Bounding an observable with 2-RDM conditions: 4 electrons in 4 orbitals of CCl⁺ at 1.70 Å

CCl⁺, with its nuclei 1.70 Å apart along z. We keep 4 electrons in 4 delocalized RHF/cc-pVDZ orbitals, named by their main parts, and freeze the other 18. Filled in the mean field: 1 = s(C) + σ(C–Cl), 2 = s(C) − σ(C–Cl). Empty: 3 = π*(C–Cl), 4 = σ*(C–Cl).

H = Σ h_pq E_pq + ½ Σ (pq|rs)(E_pq E_rs − δ_qr E_ps), where E_pq = a_p†a_q + b_p†b_q, and a and b annihilate up and down electrons. Our bounds are for this finite model, defined by these rounded integrals, with h_pq = h_qp, (pq|rs) = (qp|rs) = (rs|pq) and all others zero. All energies are in millihartree.
h11 = −2830, h22 = −2338, h33 = −2172, h44 = −1865, h12 = −3, h14 = −239, h24 = 81
(11|11) = 635, (11|22) = 473, (11|33) = 496, (11|44) = 550, (22|22) = 582, (22|33) = 512, (22|44) = 458, (33|33) = 553, (33|44) = 462, (44|44) = 526
(12|12) = 78, (13|13) = 54, (14|14) = 108, (23|23) = 64, (24|24) = 76, (34|34) = 27
(11|12) = −58, (11|14) = 78, (11|24) = 18, (22|12) = 61, (22|14) = 51, (22|24) = −85, (33|12) = 48, (33|14) = 92, (33|24) = −46, (44|12) = −37, (44|14) = 52, (44|24) = 8
(12|14) = 33, (12|24) = −60, (13|23) = 45, (13|34) = 27, (14|24) = −41, (23|34) = 10

We want two-sided bounds on A = d3, the probability that π*(C–Cl) is doubly occupied, in the lowest singlet. Which conditions matter for it? The variational 2-RDM (two-electron reduced density matrix) lower bound, or bootstrap, is a semidefinite program. Its unknowns are the one- and two-body moments (expectation values), and it minimizes ⟨H⟩ under conditions that the true state meets. The moments that it finds, the minimizer, need not be those of any state. They can be taken real, and averaged over spin rotations and the changes of orbitals' signs that leave H unchanged. We start with the sum rules ⟨N⟩ = 4, ⟨E_pq N⟩ = 4⟨E_pq⟩ and ⟨S²⟩ = 0, and with ⟨O†O⟩ ≥ 0 for every O that removes two electrons (the P condition), adds two (Q) or moves one (G). To bound A, we minimize ⟨A⟩ or ⟨−A⟩ instead, with the ceiling ⟨H⟩ ≤ −7412.07, which is just above the energy of the trial state. At each step we try further conditions, going on to larger ones, up to a limit, if none gains much. We shortlist them by their results, and from that list keep the cheapest that narrows the range at least two thirds as much as the best. Tables also give the gain in the energy bound.

For orbital 1, say, α1 = a1†a1, β1 = b1†b1, α1′ = 1 − α1, n1 = E11, m1 = 2 − n1, S1 is its spin, and z1, s1 and d1 project on zero, single and double occupation. A configuration lists the number of electrons in each orbital. We compare with a trial state, here the lowest singlet eigenvector, at −7412.076. Its main configurations, with their weights rounded down, are 2200 96.6%, 2020 1.5%, 1120 0.59%, 2002 0.43%, 0202 0.30%, 1102 0.21%. Numbers are computed in floating point unless they are called proved. Proved bounds are rounded outwards. Unproved energies and gains can be off by 1 in their last digit, as we round them so that they add up. Working uses the printed numbers, an expectation value given without working uses the unrounded moments, and a 0 may be a small number rounded.

The trial state has ⟨A⟩ = 0.02324. Adding λA to H, made Hermitian, would change its energy by λ⟨A⟩ − ½χλ² to second order, with χ = 0.0785 per hartree. So actual states with a small extra energy g can shift ⟨A⟩ by about √(2χg). P, Q and G bound the energy by −7413.377, which is g = 1.307 below the ceiling, and that suggests a range of ±0.01432. Diagonalizing H + λA for all λ shows that actual singlet states within that g shift it by −0.01200 and +0.01670 at most.

Step 1. The range is 0.01280 to 0.04218, a width of 0.02938. We always look at the end that is further from the trial state's value. Here that is the upper end, the minimizer of ⟨−A⟩. We show a few of the moments, rounded, in units of 10⁻⁴. We mostly pick ones that differ a lot from the trial state's, or that A or a test below depends on.
moment | meaning | trial state | minimizer
d3 | π*(C–Cl) doubly occupied | 232 | 422
m2 | holes in orbital 2 | 486 | 832
n3 | electrons in π*(C–Cl) | 465 | 855
z1 | orbital 1 empty | 47 | 90
S1·S2 | spin correlation of orbital 1 and orbital 2 | −61 | −48
S2·S3 | spin correlation of orbital 2 and π*(C–Cl) | 0 | −15
E32² | a pair from orbital 2 to π*(C–Cl) | −2472 | −3387
Against the trial state, the minimizer changes the terms of H that move no electrons by +11.50. Among the others, it saves most on moving a pair from orbital 2 to π*(C–Cl) (−5.86), then a pair from orbital 1 to σ*(C–Cl) (−3.04).
With K = n3 + n4 electrons excited, ⟨K(K − 1)⟩/⟨K⟩ would be 1 for double excitations alone. It is 1.02 in the trial state and 1.32 in the minimizer, whose excitations come in larger bunches.

To find the numbered tests, we scan thousands of simple inequalities at the minimizer, and pick a few that it breaks, favouring short ones with a large estimated gain.

(1) The spin of π*(C–Cl) can't pair fully with orbital 2 and σ*(C–Cl) at once. They have spin j ≤ 1, and its product with a spin ½ is at least −(j + 1)/2. So S3·(S2 + S4) ≥ −s3.
⟨s3 + S2·S3 + S3·S4⟩ = 11 + (−15) + 0 = −4, which is impossible. The trial state gives 0.

(2) The spin of orbital 2 can couple to π*(C–Cl) only while that holds one electron, and S2·S3 is −¾ in a singlet and ¼ in a triplet. So S2·S3 ≥ −¾ s3.
⟨¾ s3 + S2·S3⟩ = ¾(11) + (−15) = −6.75, which is impossible. The trial state gives 0.

(3) An odd number of electrons in orbital 2 leaves a net spin. With Y = m2 − 1 and T = 2 S1 + S2, Y + 2Tz is odd, so its square is at least 1, and averaging over rotations gives 3Y² + 4T² ≥ 3.
⟨Y²⟩ = ⟨1 − m2 + 2 z2⟩ = 10000 − 832 + 2(373) = 9914
⟨T²⟩ = ⟨3 s1 + ¾ s2 + 4 S1·S2⟩ = 3(57) + ¾(87) + 4(−48) ≈ 44
⟨3Y² + 4T² − 3⟩ = 3(9914) + 4(44) − 30000 = −82, which is impossible. The trial state gives 11.5.

Erdahl's T2 condition is ⟨O†O + OO†⟩ ≥ 0 for any sum O of products of a creator followed by two annihilators. The three-body terms cancel. Braces limit O to some orbitals. Three sets in braces give the orbitals for each of O's three factors. Doublet or quartet limits O to that spin. We can ask that a few orbitals have a positive reduced density matrix, with only the electron numbers and spins that the other orbitals can complete. Its higher moments are new unknowns, shared with any other condition on those orbitals. The Brillouin conditions are ⟨[H, E_pq]⟩ = 0, which holds in any eigenstate.
A condition's cost is its number of Lagrange multipliers: one for an equation or inequality, and r(r + 1)/2 for each spin block with r rows, which makes 424 for P, Q and G.
To search for good orbitals for a type of condition, we estimate the gains of many choices for the end that we look at, solve with up to three of the most promising, and list the best for that end. Other candidates may just take the orbitals of a numbered test. In all we solve with 16 conditions, and list 10. From a long list like this one we also drop some at random, but never the best of all for that end.
condition | cost | energy gain | least ⟨A⟩ | greatest ⟨A⟩ | width
(2) alone | 1 | 0.061 | 0.01290 | 0.04149 | 0.02859
(3) alone | 1 | 0.045 | 0.01290 | 0.04167 | 0.02877
(1) alone | 1 | 0.030 | 0.01287 | 0.04188 | 0.02901
Brillouin conditions | 6 | 0.000 | 0.01280 | 0.04218 | 0.02938
(1) for every choice of orbitals | 12 | 0.030 | 0.01290 | 0.04188 | 0.02898
density matrix of {1,2} | 15 | 0.045 | 0.01290 | 0.04167 | 0.02877
density matrix of {2,3} | 15 | 0.061 | 0.01290 | 0.04149 | 0.02859
quartet T2 on {1,3,4}†{1,3}{2,3} | 45 | 0.796 | 0.01587 | 0.03422 | 0.01835
quartet T2 on {1,2,4} | 45 | 0.986 | 0.01690 | 0.03130 | 0.01440
T2 on {1,2}†{1}{2,4} | 46 | 0.695 | 0.01554 | 0.03561 | 0.02007
The Brillouin conditions close 0% of the energy gap, and 0% of the range. We keep quartet T2 on {1,2,4}.

Step 2. We look at the upper end, the minimizer of ⟨−A⟩.
moment | meaning | trial state | minimizer
d3 | π*(C–Cl) doubly occupied | 232 | 313
n3 | electrons in π*(C–Cl) | 465 | 629
m2n3 | holes in orbital 2 times electrons in π*(C–Cl) | 752 | 1088
m2n4 | holes in orbital 2 times electrons in σ*(C–Cl) | 227 | 313
E32² | a pair from orbital 2 to π*(C–Cl) | −2472 | −2842
⟨K(K − 1)⟩/⟨K⟩ is 1.38, against 1.02 in the trial state.

T1 is like T2, but for products of three annihilators.
(4) This tests the amplitude for moving two electrons from orbital 1 and σ*(C–Cl) to π*(C–Cl) with the T1 operators u = a1a2b4 and v = a2a3b3, writing (u,v) for ⟨u†v + vu†⟩.
(u,u) = ⟨α1α2β4 + α1′α2′β4′⟩ = ⟨½ n4 + ¼ m1m2 − ¼ m1n4 − ¼ m2n4 + ⅓ S1·S2 − ⅓ S1·S4 − ⅓ S2·S4⟩ = ½(198) + ¼(222) − ¼(237) − ¼(313) + ⅓(−48) − ⅓(−1) − ⅓(−2) = 2
(v,v) = ⟨α2α3β3 + α2′α3′β3′⟩ = ⟨½ m2 + d3 − ½ m2n3⟩ = ½(623) + 313 − ½(1088) = 80.5
(u,v) = ⟨−a3†b3†b4a1⟩ = ⟨−½ E31E34⟩ = −½(−41) = 20.5
For O = 5u − v, (O,O) = 25(2) + 80.5 − 10(20.5) = −74.5, which is impossible. The trial state gives 40.

T2′ extends T2 by letting each of its two squares add its own single annihilators, on any of the same orbitals, to O.
We solve with 17 conditions, and list 9.
condition | cost | energy gain | least ⟨A⟩ | greatest ⟨A⟩ | width
(4) alone | 1 | 0.061 | 0.01745 | 0.03045 | 0.01300
quartet T2 on {1,2} | 3 | 0.000 | 0.01690 | 0.03130 | 0.01440
(4) with any coefficients | 3 | 0.069 | 0.01757 | 0.03035 | 0.01278
Brillouin conditions | 6 | 0.000 | 0.01690 | 0.03130 | 0.01440
T1 on {1,2,4} | 37 | 0.016 | 0.01721 | 0.03113 | 0.01392
density matrix of {1,2,4} | 78 | 0.245 | 0.02011 | 0.02704 | 0.00693
all of T1 | 220 | 0.269 | 0.02059 | 0.02630 | 0.00571
doublet T2 on {1,2,3}†{1,2}{1,3} | 231 | 0.120 | 0.01814 | 0.02940 | 0.01126
T2′ on {1,3}†{1,2}{1,3} | 231 | 0.137 | 0.01845 | 0.02927 | 0.01082
We keep the density matrix of {1,2,4}.

For comparison, we add whole conditions to P, Q and G in place of ours.
condition | cost | energy gap | width | width with the Brillouin conditions too
all of T1 | 220 | 0.046 | 0.00572 | 0.00572
all of T2′ | 2928 | 0.000 | 0.00186 | 0.00186

For the conditions that we kept, the Lagrange multipliers write A and −A as constants plus terms with nonnegative expectation values (sum-of-squares certificates, too long to print). Rounding them and the trial state, checking in exact arithmetic and rounding the result outwards proves 0.02010 ≤ ⟨A⟩ ≤ 0.02705.